Ising model on the hexagonal diamond lattice, with J₁, J₁′, J₂, J₂′, J₃ and J₄

The infinite hexagonal diamond lattice has sites (1,0,−1), (0,0,0), (0,0,3), (1,0,4), repeated with periods (1,1,0), (−1,2,0) and (0,0,8), with metric R² = 8x² + 8xy + 8y² + z². Each site has a spin σ = ±1, and H = Σ J σᵢσⱼ, counting each pair once, with couplings labelled by symmetry class.

class | R² | example | pairs per site
1 | 9 | (1,0,−1) to (0,0,0), Δz = ±1 | 3/2
1′ | 9 | (0,0,0) to (0,0,3), Δz = ±3 | 1/2
2 | 24 | (0,0,0) to (1,1,0), Δz = 0 | 3
2′ | 24 | (0,0,0) to (1,0,4), Δz = ±4 | 3
3 | 25 | (0,0,−5) to (0,0,0) | 1/2
4 | 33 | (0,0,0) to (1,1,3), Δz = ±3 | 3

Bound the ground-state energy per site, E₀, for (J₁, J₁′, J₂, J₂′, J₃, J₄) = (10, 3, 8, 3, 11, 5), (3, 1, 1, −1, −1, −1), (−6, −1, 4, −1, −4, 1) and (8, 5, 2, 4, 1, 2).

With spatial averages C = ⟨σᵢσⱼ⟩, the energy per site is E = (3/2)J₁C₁ + (1/2)J₁′C₁′ + 3J₂C₂ + 3J₂′C₂′ + (1/2)J₃C₃ + 3J₄C₄. An inequality that holds in every state of a small cluster can be averaged over all the cluster's symmetry images. That makes it a linear constraint on these moments in any configuration, periodic or not. Below, a, b, c, … are the values on a cluster's sites, in order, and brackets give the classes of their pairs. Each step adds a constraint that the last optimum violates, and minimizes E again. The steps were picked from a wider search, with the final certificate known.

For (10, 3, 8, 3, 11, 5), E = 15C₁ + (3/2)C₁′ + 24C₂ + 9C₂′ + (11/2)C₃ + 15C₄. Term by term, E ≥ −70 at the moments (C₁, C₁′, C₂, C₂′, C₃, C₄) = (−1, −1, −1, −1, −1, −1).
On the right triangle a (1,0,−1), b (0,0,0), c (1,1,3) [ab in class 1; ac in 2′; bc in 4], ⟨(a+b+c)²⟩ = 3 + 2C₁ + 2C₂′ + 2C₄ ≥ 1, as the sum is odd, so L₁ = 1 + C₁ + C₂′ + C₄ ≥ 0. It was −2 at the last optimum; now linear programming gives E ≥ −52 at (−1, −1, −1, 1, −1, −1).
On the equilateral triangle a (2,−1,0), b (0,0,0), c (1,1,0) [all pairs in class 2], (a+b+c)² ≥ 1 gives L₂ = 1 + 3C₂ ≥ 0. It was −2; now E ≥ −36 at (−1, −1, −1/3, 1, −1, −1).
On (0,0,0), (−1,2,0), (1,1,3) [ab in 2; ac, bc in 4], (a+b+c)² ≥ 1 gives L₃ = 1 + C₂ + 2C₄ ≥ 0. It was −4/3; now E ≥ −32 at (−1, −1, −1/3, 1/3, −1, −1/3).
On (1,0,−1), (0,0,0), (1,1,0) [ab, ac in 1; bc in 2], (a+b+c)² ≥ 1 gives L₄ = 1 + 2C₁ + C₂ ≥ 0. It was −4/3; now E ≥ −28 at (−1/3, −1, −1/3, −1/3, −1, −1/3).
On (1,0,−1), (0,0,0), (1,0,4) [ab in 1; bc in 2′; ac in 3], (a+b+c)² ≥ 1 gives L₅ = 1 + C₁ + C₂′ + C₃ ≥ 0. It was −2/3; now E ≥ −73/3 at (−1/3, −1, −1/3, −1/3, −1/3, −1/3).
On (1,0,−1), (0,0,0), (0,0,3) [ab in 1; bc in 1′; ac in 2′], (a+b+c)² ≥ 1 gives L₆ = 1 + C₁ + C₁′ + C₂′ ≥ 0. It was −2/3; now E ≥ −70/3 at (−1/3, −1/3, −1/3, −1/3, −1/3, −1/3).
On a (1,0,−1), b (2,−1,0), c (0,0,0), d (1,1,0), e (1,0,4) [ab, ac, ad in 1; bc, bd, cd in 2; be, ce, de in 2′; ae in 3], ⟨(a+b+c+d+e)²⟩ = 5 + 6C₁ + 6C₂ + 6C₂′ + 2C₃ ≥ 1, so L₇ = 2 + 3C₁ + 3C₂ + 3C₂′ + C₃ ≥ 0. It was −4/3; now E ≥ −22 at (−1/3, −1, −1/3, 1/3, −1, −1/3).
On a (2,−1,0), b (0,0,0), c (1,1,0), d (0,0,3), e (1,1,3) [bd, ce in 1′; ab, ac, bc, de in 2; ad, ae, be, cd in 4], ⟨(a+b+c+d+e)²⟩ = 5 + 4C₁′ + 8C₂ + 8C₄ ≥ 1, so L₈ = 1 + C₁′ + 2C₂ + 2C₄ ≥ 0. It was −4/3; now E ≥ −20 at (−1/3, 1/3, −1/3, 1/3, −1, −1/3).
On the centred tetrahedron a (1,0,−4), b (1,0,−1), c (2,−1,0), d (0,0,0), e (1,1,0) [bc, bd, be in 1; ab in 1′; cd, ce, de in 2; ac, ad, ae in 2′], ⟨(b+c+d+e−a)²⟩ = 5 + 6C₁ − 2C₁′ + 6C₂ − 6C₂′ ≥ 1, so L₉ = 2 + 3C₁ − C₁′ + 3C₂ − 3C₂′ ≥ 0. It was −4/3; now E ≥ −56/3 at (−1/9, 1/3, −1/3, 1/9, −1, −1/3).
The certificate is E + 56/3 = 5L₃ + L₅ + (11/3)L₇ + (5/2)L₈ + L₉ + (5/6)(1 + C₃), in which no term is negative. From above, a search of periodic cells suggests σ = −1 only where 2x − z ≡ 0, 1, 3 mod 6 (12-site cell). Per cell 10 of 18, 2 of 6, 24 of 36, 16 of 36, 6 of 6 and 24 of 36 pairs are antiparallel, which matches the optimum, so E₀ = −56/3.
Relative to the ordering energy (a uniformly random configuration’s energy minus this one’s), 56/3, the gap went 275%, 179%, 93%, 71%, 50%, 30%, 25%, 18%, 7.1%, 0, and dropping one constraint reopens it to 21% (L₃), 1.8% (L₅), 20% (L₇), 18% (L₈) or 7.1% (L₉). For general couplings the multipliers are (2J₂′ + 6J₄ − J₁ − 2J₁′)/4 on L₃, (7J₁ + 2J₁′ − 12J₂ − 2J₂′ + 6J₄)/4 on L₅, (6J₂ + 4J₂′ − 2J₁ − J₁′ − 3J₄)/6 on L₇, (J₁ + 2J₁′ − 2J₂′)/4 on L₈, (J₁ − 2J₂′)/4 on L₉ and (24J₂ + 6J₃ − 17J₁ − 4J₁′ − 2J₂′ − 12J₄)/12 on (1 + C₃). Varying J₂ alone, the proof holds for 91/12 ≤ J₂ ≤ 25/3.

For (3, 1, 1, −1, −1, −1), E = (9/2)C₁ + (1/2)C₁′ + 3C₂ − 3C₂′ − (1/2)C₃ − 3C₄. With L₁ to L₉, E ≥ −17/2 at (−1, −1, 1, 1, 1, 1).
On the sites of L₁, (a+b−c)² ≥ 1 gives L₁₀ = 1 + C₁ − C₂′ − C₄ ≥ 0. It was −2; now E ≥ −11/2 at (−1/3, −1, −1/3, 1/3, 1, 1/3).
On the sites of L₅, (a+b−c)² ≥ 1 gives L₁₁ = 1 + C₁ − C₂′ − C₃ ≥ 0. It was −2/3; now E ≥ −31/6 at (−1/3, −1, −1/3, 1/3, 1/3, 1/3).
On a (1,0,−1), b (0,0,0), c (1,1,0), d (2,−1,3), e (1,0,4) [ab, ac, de in 1; bc in 2; ad, be, ce in 2′; ae in 3; bd, cd in 4], ⟨(a+b+c−d−e)²⟩ = 5 + 6C₁ + 2C₂ − 6C₂′ − 2C₃ − 4C₄ ≥ 1, so L₁₂ = 2 + 3C₁ + C₂ − 3C₂′ − C₃ − 2C₄ ≥ 0. It was −4/3; now E ≥ −9/2 at (−1/3, −1, −1/3, 1/3, −1, 1/3).
The certificate is E + 9/2 = (1/2)L₂ + (1/4)L₇ + (3/2)L₁₀ + (3/4)L₁₂ + (1/2)(1 + C₁′). Take σ = −1 only where x − y + 3z ≡ 0, 1 mod 6 (8-site cell). Per cell 8 of 12, 4 of 4, 16 of 24, 8 of 24, 4 of 4 and 8 of 24 pairs are antiparallel, which matches the optimum, so E₀ = −9/2.
Relative to the ordering energy, 9/2, the gap went 89%, 22%, 15%, 0, and dropping one constraint reopens it to 22% (L₂), 7.4% (L₁₀) or 15% (L₁₂). Dropping just L₇ costs nothing. For general couplings the multipliers are (2J₂ − J₁ − 2J₄)/2 on L₂, (J₁ + 2J₂′)/4 on L₇, (6J₂′ − 3J₁ − 18J₄)/2 on L₁₀, (3J₁ − 6J₂′ + 12J₄)/4 on L₁₂, J₁′/2 on (1 + C₁′) and (J₁ − 4J₂′ + J₃ + 6J₄)/2 on (1 + C₃). Varying J₂ alone, the proof holds for J₂ ≥ 1/2.

For (−6, −1, 4, −1, −4, 1), E = −9C₁ − (1/2)C₁′ + 12C₂ − 3C₂′ − 2C₃ + 3C₄. With L₁ to L₁₂, E ≥ −39/2 at (1, 1, −1/3, 1, 1, −1/3).
On the sites of L₄, (b+c−a)² ≥ 1 gives L₁₃ = 1 − 2C₁ + C₂ ≥ 0. It was −4/3; now E ≥ −23/2 at (1/3, 1, −1/3, 1/3, 1, −1/3).
The certificate is E + 23/2 = (7/6)L₂ + (3/2)L₃ + (1/3)L₉ + 2L₁₁ + 6L₁₃ + (1/6)(1 − C₁′). Take σ = −1 only where x − y ≡ 0, 1 mod 6 (8-site cell). Per cell 4 of 12, 0 of 4, 16 of 24, 8 of 24, 0 of 4 and 16 of 24 pairs are antiparallel, which matches the optimum, so E₀ = −23/2.
Relative to the ordering energy, 23/2, the gap went 70%, 0, and dropping one constraint reopens it to 7.0% (L₂), 8.7% (L₃), 5.8% (L₉), 2.9% (L₁₁) or 70% (L₁₃). As C₃ = 1 − (1/3)L₂ + (1/3)L₉ − L₁₁ − (1/3)(1 − C₁′), and C₃ ≤ 1 always, any configuration within ε of E₀ has 1 − 2ε ≤ C₃ ≤ 1.

For (8, 5, 2, 4, 1, 2), E = 12C₁ + (5/2)C₁′ + 6C₂ + 12C₂′ + (1/2)C₃ + 6C₄. With L₁ to L₁₃, E ≥ −12 at (−2/5, −1/5, −1/5, −2/5, 1, −1/5).
On the sites of L₉, ⟨(a+b+c+d+e)²⟩ = 5 + 6C₁ + 2C₁′ + 6C₂ + 6C₂′ ≥ 1, so L₁₄ = 2 + 3C₁ + C₁′ + 3C₂ + 3C₂′ ≥ 0. It was −6/5; now E ≥ −135/13 at (−7/13, −5/13, 1/13, −1/13, −5/13, −5/13).
On a (1,0,−1), b (2,−1,0), c (0,0,0), d (1,1,0), e (2,−1,3), f (0,0,3), g (1,1,3), k (1,0,4) [ab, ac, ad, ek, fk, gk in 1; be, cf, dg in 1′; bc, bd, cd, ef, eg, fg in 2; ae, af, ag, bk, ck, dk in 2′; ak in 3; bf, bg, ce, cg, de, df in 4], ⟨(a+b+c+d+e+f+g+2k)²⟩ = 11 + 18C₁ + 6C₁′ + 12C₂ + 18C₂′ + 4C₃ + 12C₄ ≥ 1, so L₁₅ = 5 + 9C₁ + 3C₁′ + 6C₂ + 9C₂′ + 2C₃ + 6C₄ ≥ 0. It was −56/13; now E ≥ −29/3 at (−7/9, 1/3, 5/9, −5/9, 1/3, 1/3).
On a (1,0,−4), b (1,0,−1), c (2,−1,0), d (0,0,0), e (1,1,0), f (0,0,3), g (1,1,3), k (1,0,4), add these lines, whose means follow the arrows:
  2bc + bd + be + fk + gk → 6C₁
  ab → C₁′
  cd + ce + de → 3C₂
  ac + ad + ae + bf + bg + ck + dk + ek → 8C₂′
  bk → C₃
  cf + cg + dg + ef → 4C₄
Over 2⁸ states the least sum is −5, so L₁₆ = 5 + 6C₁ + C₁′ + 3C₂ + 8C₂′ + C₃ + 4C₄ ≥ 0. It was −4/9; now E ≥ −67/7 at (−5/7, 1/7, 3/7, −3/7, 5/7, 1/7).
On a (1,0,−1), b (−1,1,−1), c (0,2,−1), d (0,0,0), e (1,1,0), f (−1,2,0), g (0,0,3), k (1,1,3), l (−1,2,3), m (1,0,4), add:
  7(ad + ae) + 5(bd + ce + gm + km) + 4(bf + cf) → 42C₁
  5(dg + ek) + 3fl → 13C₁′
  5(de + gk) + 3(ab + ac) + df + ef → 18C₂
  5(ag + ak + bg + ck) + 3(bl + cl + dm + em) → 32C₂′
  am → C₃
  5(dk + eg) + fg + fk → 12C₄
  af + be + cd − 3lm → 0, in a further class 4′, with R² = 33
  bk + cg − 2fm → 0, in a further class 5, with R² = 48
Over 2¹⁰ states the least sum is −30, so L₁₇ = 30 + 42C₁ + 13C₁′ + 18C₂ + 32C₂′ + C₃ + 12C₄ ≥ 0. It was −12/7; now E ≥ −19/2 at (−1/2, 0, 1/3, −1/2, 1, 0).
The certificate is E + 19/2 = (47/12)L₁ + (1/12)L₆ + (31/24)L₁₄ + (1/8)L₁₅ + (5/24)L₁₆ + (1/24)L₁₇. Take σ = −1 only at (0,2,−4), (4,0,−1), (0,5,−1), (0,0,0), (3,0,0), (0,0,3), (0,3,3), (4,0,4), with periods (1,1,0), (−1,2,8), (4,−5,8) (16-site cell). Per cell 18 of 24, 4 of 8, 16 of 48, 36 of 48, 0 of 8 and 24 of 48 pairs are antiparallel, which matches the optimum, so E₀ = −19/2.
Relative to the ordering energy, 19/2, the gap went 26%, 9.3%, 1.8%, 0.75%, 0, and dropping one constraint reopens it to 2.0% (L₁₄), 2.4% (L₁₅), 1.8% (L₁₆) or 0.75% (L₁₇). Dropping just L₁ or L₆ costs nothing. The simpler choice of σ = −1 only where x − y ≡ 1 mod 3 (4-site cell) has moments (−1, 1, 1, −1, 1, 1), so the certificate's nonzero term is L₁₅ = 4, and it lies (1/8)·4 = 1/2 above the lower bound.

The searches whose results were kept took 0.3 s, with candidate clusters and inequalities already listed.